Quantum bond vibrations in a C₁₈H₁₂ skeleton with one five-membered ring, two six-membered rings and one eight-membered ring

In a Su–Schrieffer–Heeger model without Coulomb terms, 18 π electrons in all, each of spin ½, move on 18 carbon atoms, bonded along 1–2–3–4–5–6–1, 3–15–14–13–12–4, 5–7–8–9–10–11–12, 10–18–17–16–11. The one-electron matrix h has −t on each of the 21 bonds, and each t is the coordinate of its own untruncated oscillator, with the potential (t − 1)²/κ and the quantum ω. In units of an unstrained bond's hopping, κ = 0.8 and ω = 0.1. Enclose the ground energy E, counted from the free oscillators' zero-point energy.

Bounds are rounded outwards (lower ones down, upper ones up), and both terms of a bond's energy are rounded so as to lower it. The tables' gaps come from the printed numbers.

At t = 1, det(x + h) = (x − 1)²(x + 1)(x¹⁵ + x¹⁴ − 19x¹³ − 19x¹² + 141x¹¹ + 139x¹⁰ − 521x⁹ − 495x⁸ + 1008x⁷ + 888x⁶ − 974x⁵ − 732x⁴ + 399x³ + 197x² − 53x − 9). The occupied Hückel levels are −2.493, −2.158, −1.816, −1.500, −1.380, −1.000, −1.000, −0.635, −0.354, which before rounding give −24.673. A Lewis structure that doubles 1–6, 2–3, 4–5, 7–8, 9–10, 11–16, 12–13, 14–15, 17–18, at t = 1.8, gives E ≤ −9·2.8 = −25.2.

At any geometry the electrons' energy is at least −tr|X|, with X = h − μ, and tr|X| ≤ tr(A + XA⁻¹X)/2 for every matrix A > 0. That is quadratic in the t's, so H lies above a set of softened harmonic oscillators. For μ = 0 and a diagonal A, each atom adds −A/2. A bond gains −ct², with c the mean of 1/A on its two atoms, and its ground energy is −c/(1 − κc) + (ω/2)(√(1 − κc) − 1).
A = 2.3, as in McClelland's bound, gives E ≥ −18·1.15 − 21(0.6667 + 0.0097) = −34.9044. Better, take A = 2.2 on the twelve atoms with two bonds and 2.6 on the six atoms with three bonds:
eight bonds of type 2–2: c = 5/11, 1 − κc = 7/11, energy −0.7143 − 0.0102
eight bonds of type 2–3: c = 60/143, 1 − κc = 95/143, energy −0.6316 − 0.0093
five bonds of type 3–3: c = 5/13, 1 − κc = 9/13, energy −0.5556 − 0.0084
So E ≥ −(12·2.2 + 6·2.6)/2 − 8·0.7245 − 8·0.6409 − 5·0.564 = −34.7432.

From above, relaxing the bonds to t = 1 + κp, with p the bond order, moves the levels to −3.59, −3.15, −2.71, −2.26, −2.04, −1.48, −1.46, −1.01, −0.66, at an elastic cost of 6.075. From the unrounded levels, that determinant gives E ≤ −30.665, and mixing in states with one phonon and one electron–hole pair gives E ≤ −30.742 (30 ms). The unrounded levels' HOMO–LUMO gap goes from 0.482 to 0.989. The tables give upper minus lower bound relative to the upper bound's gain over Hückel, here 6.069. The choice A = |X|, with μ at the Fermi level, makes the inequality exact at one geometry. At the relaxed one its diagonal is 2.05, 1.93, 2.33, 2.22, 2.27, 1.93, 1.86, 1.99, 1.84, 2.22, 2.17, 2.25, 1.95, 2.05, 1.93, 1.89, 1.97, 1.89. The first two rows are worked above, and each later bound is a separate certificate with a full matrix A.
A | E ≥ | gap
a number | −34.9044 | 69%
by number of bonds | −34.7432 | 66%
|X| with every t ≈ 1.47 | no bound: the oscillators are unstable | undefined
|X| at the relaxed geometry | −31.025 | 4.7%
optimized (40 ms) | −31.015 | 4.5%

At the relaxed geometry the comparison potential touches the true one and is convex, so for classical nuclei that geometry is the global minimum (to 10⁻⁶ in energy). The optimized A leaves frequencies of 0.42 to 0.83 times ω. Against the determinant it loses 0.350, 2.6% of that in the potential's minimum and 97.4% in zero-point energy, while the phonon admixture gains 0.077. Uncertified:
bonds | Hückel p | relaxed t | mean t in the lower bound
1–2 | 0.70 | 1.59 | 1.57
1–6 | 0.63 | 1.48 | 1.48
2–3 | 0.55 | 1.42 | 1.42
3–4 | 0.54 | 1.45 | 1.44
3–15 | 0.55 | 1.43 | 1.42
4–5 | 0.49 | 1.39 | 1.39
4–12 | 0.52 | 1.41 | 1.40
5–6 | 0.63 | 1.54 | 1.52
5–7 | 0.48 | 1.32 | 1.34
7–8 | 0.71 | 1.64 | 1.61
8–9 | 0.59 | 1.39 | 1.42
9–10 | 0.61 | 1.57 | 1.53
10–11 | 0.45 | 1.31 | 1.32
10–18 | 0.52 | 1.35 | 1.38
11–12 | 0.41 | 1.28 | 1.29
11–16 | 0.68 | 1.61 | 1.58
12–13 | 0.65 | 1.56 | 1.54
13–14 | 0.62 | 1.47 | 1.48
14–15 | 0.71 | 1.59 | 1.58
16–17 | 0.58 | 1.39 | 1.41
17–18 | 0.72 | 1.64 | 1.60

one change | range of relaxed t | E ≥, relaxed A | E ≥, optimized A | E ≤ | gap
ω = 0.03 | as above | −30.774 | −30.772 | −30.689 | 1.4%
ω = 0.3 | as above | −31.744 | −31.665 | −30.873 | 13%
ω = 0.5 | as above | −32.463 | −32.270 | −30.983 | 20%
ω = 1 | as above | −34.260 | −33.654 | −31.202 | 38%
κ = 0.1 | 1.04 to 1.07 | −25.474 | −25.473 | −25.429 | 5.8%
κ = 0.2 | 1.08 to 1.15 | −26.271 | −26.269 | −26.185 | 5.6%
κ = 0.3 | 1.12 to 1.22 | −27.066 | −27.063 | −26.941 | 5.4%
κ = 1.2 | 1.38 to 2.02 | −34.199 | −34.186 | −33.825 | 3.9%
κ = 1.5 | 1.45 to 2.32 | unstable | −36.584 | −36.172 | 3.6%